Stacking of close-packed layers, with J₁, J₂, J₃, J₄ and K

An infinite stack of close-packed layers has each layer in position A, B or C, unlike the one below. Let σᵢ = +1 if the step to layer i is A→B, B→C or C→A, and −1 otherwise. The energy is the sum over i of w = −J₁σᵢ₋₁σᵢ − J₂σᵢ₋₂σᵢ − J₃σᵢ₋₃σᵢ − J₄σᵢ₋₄σᵢ − Kσᵢ₋₅σᵢ₋₃σᵢ₋₂σᵢ. Bound the least energy per layer, E₀, over all sequences, for (J₁, J₂, J₃, J₄, K) = (−3, 3, 1, −3, −2), (−2, −2, −2, −1, −2) and (3, −5, 4, −7, −7).

Call a layer h if its two neighbours have the same position, and c otherwise. Then σ changes sign exactly at the h layers, so the letters fix every term. A sequence is a walk v → v′ on 16 states, the last four symbols, and w(x) is the cost of appending x. For any function u, u(v′) − u(v) telescopes, so E₀ ≥ min [w + u(v′) − u(v)] over all steps. Any cycle's mean cost is an upper bound, and the best u reaches the minimum mean cycle.

For (−3, 3, 1, −3, −2), no step is cheaper than appending h to chch, so E₀ ≥ −3 − 3 − 1 − 3 − 2 = −12.

v | w(c) | w(h)
cccc | 4 | −4
ccch | 2 | −2
cchc | 0 | 0
cchh | 6 | −6
chcc | −6 | 6
chch | 12 | −12
chhc | 2 | −2
chhh | 4 | −4
hccc | 0 | 0
hcch | 6 | −6
hchc | −4 | 4
hchh | 10 | −10
hhcc | −2 | 2
hhch | 8 | −8
hhhc | 6 | −6
hhhh | 0 | 0

Write the state as abde, with c = +1 and h = −1. A linear program finds the best polynomial u of each degree.
Karp's algorithm finds the cycle (chhhh) = 15R, which gives E₀ ≤ −28/5. Gaps are relative to the full range of the energy per layer, from the minimum to the maximum mean cycle, 68/5.
Degree 1, 4 coefficients: u = a − 3d − 4e gives E₀ ≥ −8, a gap of 18%.
Degree 2, 10 coefficients: u = (7bd − 5a − 8b − 15d − 22e − 9ad − 8be)/5 gives E₀ ≥ −28/5. Then no excess Δ = w + u(v′) − u(v) + 28/5 is negative:

v | u | Δ(c) | Δ(h)
cccc | −12 | 48/5 | 68/5
ccch | 0 | 12/5 | 52/5
cchc | −26/5 | 12/5 | 8
cchh | 34/5 | 44/5 | 12/5
chcc | −42/5 | 8/5 | 128/5
chch | −14/5 | 68/5 | 8/5
chhc | 4 | 4/5 | 12/5
chhh | 48/5 | 12/5 | 0
hccc | −32/5 | 0 | 12
hcch | 28/5 | 4/5 | 4/5
hchc | −34/5 | 0 | 68/5
hchh | 26/5 | 72/5 | 0
hhcc | −14/5 | 0 | 16
hhch | 14/5 | 4 | 0
hhhc | 12/5 | 32/5 | 0
hhhh | 8 | 0 | 28/5

Δ vanishes along hhhh → hhhc → hhch → hchh → chhh → hhhh, which repeats (chhhh), the polytype 15R with layers ABCBCBCACACABAB, so E₀ = (3J₁ − J₂ − J₃ + 3J₄ + 3K)/5 = −28/5. No other cycle ties. A cheapest fault, …(chhhh) chhhchhhh (chhhh)…, pays 12/5 on chhh → hhhc. Now vary J₂ alone. As E₀ is concave, certificates at the crossings and limits (not shown) prove the whole table.

a ground state | E₀ | range
(ch) = 4H | 5 + J₂ | J₂ ≤ −13
(chchh) = 10H | (3J₂ − 1)/5 | −13 ≤ J₂ ≤ −21/2
(chchhh) = 6H | (J₂ − 9)/3 | −21/2 ≤ J₂ ≤ −6
(chhh) = 8H | −5 | −6 ≤ J₂ ≤ 0
(chhhh) = 15R | (−25 − J₂)/5 | 0 ≤ J₂ ≤ 10
(h) = 2H | 3 − J₂ | J₂ ≥ 10

For (−2, −2, −2, −1, −2), no step is cheaper than appending h to cccc, so E₀ ≥ −2 − 2 − 2 − 1 − 2 = −9.

v | w(c) | w(h)
cccc | 9 | −9
ccch | −5 | 5
cchc | 3 | −3
cchh | 1 | −1
chcc | 3 | −3
chch | 1 | −1
chhc | 1 | −1
chhh | 3 | −3
hccc | 5 | −5
hcch | −1 | 1
hchc | −1 | 1
hchh | 5 | −5
hhcc | 7 | −7
hhch | −3 | 3
hhhc | 5 | −5
hhhh | −1 | 1

Karp's algorithm finds the cycle (ccchchhhhch) = 33R, which gives E₀ ≤ −29/11. Gaps are relative to the full range, 128/11.
Degree 1, 4 coefficients: u = −2d − 2e gives E₀ ≥ −5, a gap of 20%.
Degree 2, 10 coefficients: u = (a − b − 4d − 4e − bd − de)/2 gives E₀ ≥ −4, a gap of 12%.
Degree 3, 14 coefficients: u = (11ade − 9a − 23b − 29d − 25e − 16ab − 12ad − 22bd − 8be − 26de − 15abd − 19abe − 19bde)/22 gives E₀ ≥ −29/11. Then no excess Δ = w + u(v′) − u(v) + 29/11 is negative:

v | u | Δ(c) | Δ(h)
cccc | −106/11 | 128/11 | 16/11
ccch | −20/11 | 0 | 128/11
cchc | 6/11 | 72/11 | 0
cchh | 24/11 | 32/11 | 12/11
chcc | 16/11 | 0 | 4/11
chch | 10/11 | 64/11 | 0
chhc | 16/11 | 0 | 32/11
chhh | 18/11 | 48/11 | 0
hccc | −46/11 | 24/11 | 0
hcch | 24/11 | 0 | 40/11
hchc | 34/11 | 0 | 16/11
hchh | −8/11 | 108/11 | 0
hhcc | −24/11 | 84/11 | 0
hhch | 30/11 | 0 | 24/11
hhhc | 4/11 | 56/11 | 0
hhhh | 2 | 0 | 40/11

Δ vanishes along hhch → hchc → chcc → hccc → ccch → cchc → chch → hchh → chhh → hhhh → hhhc → hhch, which repeats (ccchchhhhch), the polytype 33R with layers ABCABACACACBCABCBABABACABCACBCBCB, so E₀ = (J₁ + J₂ + J₃ + 5J₄ + 9K)/11 = −29/11. No other cycle ties. A cheapest fault, …(ccchchhhhch) cchchhhhch (ccchchhhhch)…, pays 4/11 on chcc → hcch. Now vary J₂ alone.

a ground state | E₀ | range
(ch) = 4H | 3 + J₂ | J₂ ≤ −8
(cchch) = 15R | (3J₂ − 1)/5 | −8 ≤ J₂ ≤ −5
(cchchhhhch) = 10H | (J₂ − 11)/5 | −5 ≤ J₂ ≤ −7/3
(ccchchhhhch) = 33R | (J₂ − 27)/11 | −7/3 ≤ J₂ ≤ −1/2
(chhhh) = 15R | (−13 − J₂)/5 | −1/2 ≤ J₂ ≤ 2
(h) = 2H | −1 − J₂ | J₂ ≥ 2

For (3, −5, 4, −7, −7), no step is cheaper than appending c to hhhh, so E₀ ≥ −3 − 5 − 4 − 7 − 7 = −26.

v | w(c) | w(h)
cccc | 12 | −12
ccch | −18 | 18
cchc | 6 | −6
cchh | −12 | 12
chcc | −16 | 16
chch | 10 | −10
chhc | 6 | −6
chhh | −12 | 12
hccc | −2 | 2
hcch | −4 | 4
hchc | −8 | 8
hchh | 2 | −2
hhcc | −2 | 2
hhch | −4 | 4
hhhc | 20 | −20
hhhh | −26 | 26

Karp's algorithm finds the cycle (cccchchhhch) = 22H, which gives E₀ ≤ −10. Gaps are relative to the full range, 36.
Degree 1, 4 coefficients: u = (8d + 7e)/2 gives E₀ ≥ −19, a gap of 25%.
Degree 2, 10 coefficients: u = (2b + 6d + 5e − 5a − 5ad − 5bd − 3be − 6de)/2 gives E₀ ≥ −12, a gap of 5.6%.
Degree 3, 14 coefficients: u = (2a + 4b + 2d + 2e − 3ab − 8ad − 5bd − 4be − 5de + abd + 5bde)/2 gives E₀ ≥ −10. Then no excess Δ = w + u(v′) − u(v) + 10 is negative:

v | u | Δ(c) | Δ(h)
cccc | −9/2 | 22 | 0
ccch | −5/2 | 0 | 38
cchc | 11/2 | 8 | 0
cchh | 15/2 | 0 | 8
chcc | −5/2 | 0 | 34
chch | 3/2 | 18 | 0
chhc | 19/2 | 8 | 0
chhh | −13/2 | 0 | 8
hccc | 7/2 | 0 | 6
hcch | 11/2 | 6 | 16
hchc | −1/2 | 0 | 20
hchh | 3/2 | 20 | 0
hhcc | 3/2 | 10 | 16
hhch | 11/2 | 0 | 10
hhhc | −9/2 | 36 | 0
hhhh | −41/2 | 0 | 36

Δ vanishes along hhch → hchc → chcc → hccc → cccc → ccch → cchc → chch → hchh → chhh → hhhc → hhch, which repeats (cccchchhhch), the polytype 22H with layers ABCABCBABABCBACBABCBCB, so E₀ = (J₂ + 5J₄ + 9K − J₁ − J₃)/11 = −10. No other cycle ties. A cheapest fault, …(cccchchhhch) ccchchhhch (cccchchhhch)…, pays 6 on hccc → ccch. Now vary J₄ alone.

a ground state | E₀ | range
(chhh) = 8H | (2J₄ − 1)/2 | J₄ ≤ −47/4
(ccchchhhch) = 20H | (3J₄ − 26)/5 | −47/4 ≤ J₄ ≤ −89/8
(cccchchhhch) = 22H | (5J₄ − 75)/11 | −89/8 ≤ J₄ ≤ −3/2
(cccchchhhhch) = 36R | (J₄ − 21)/3 | −3/2 ≤ J₄ ≤ 0
(cchh) = 12R | −7 − J₄ | J₄ ≥ 0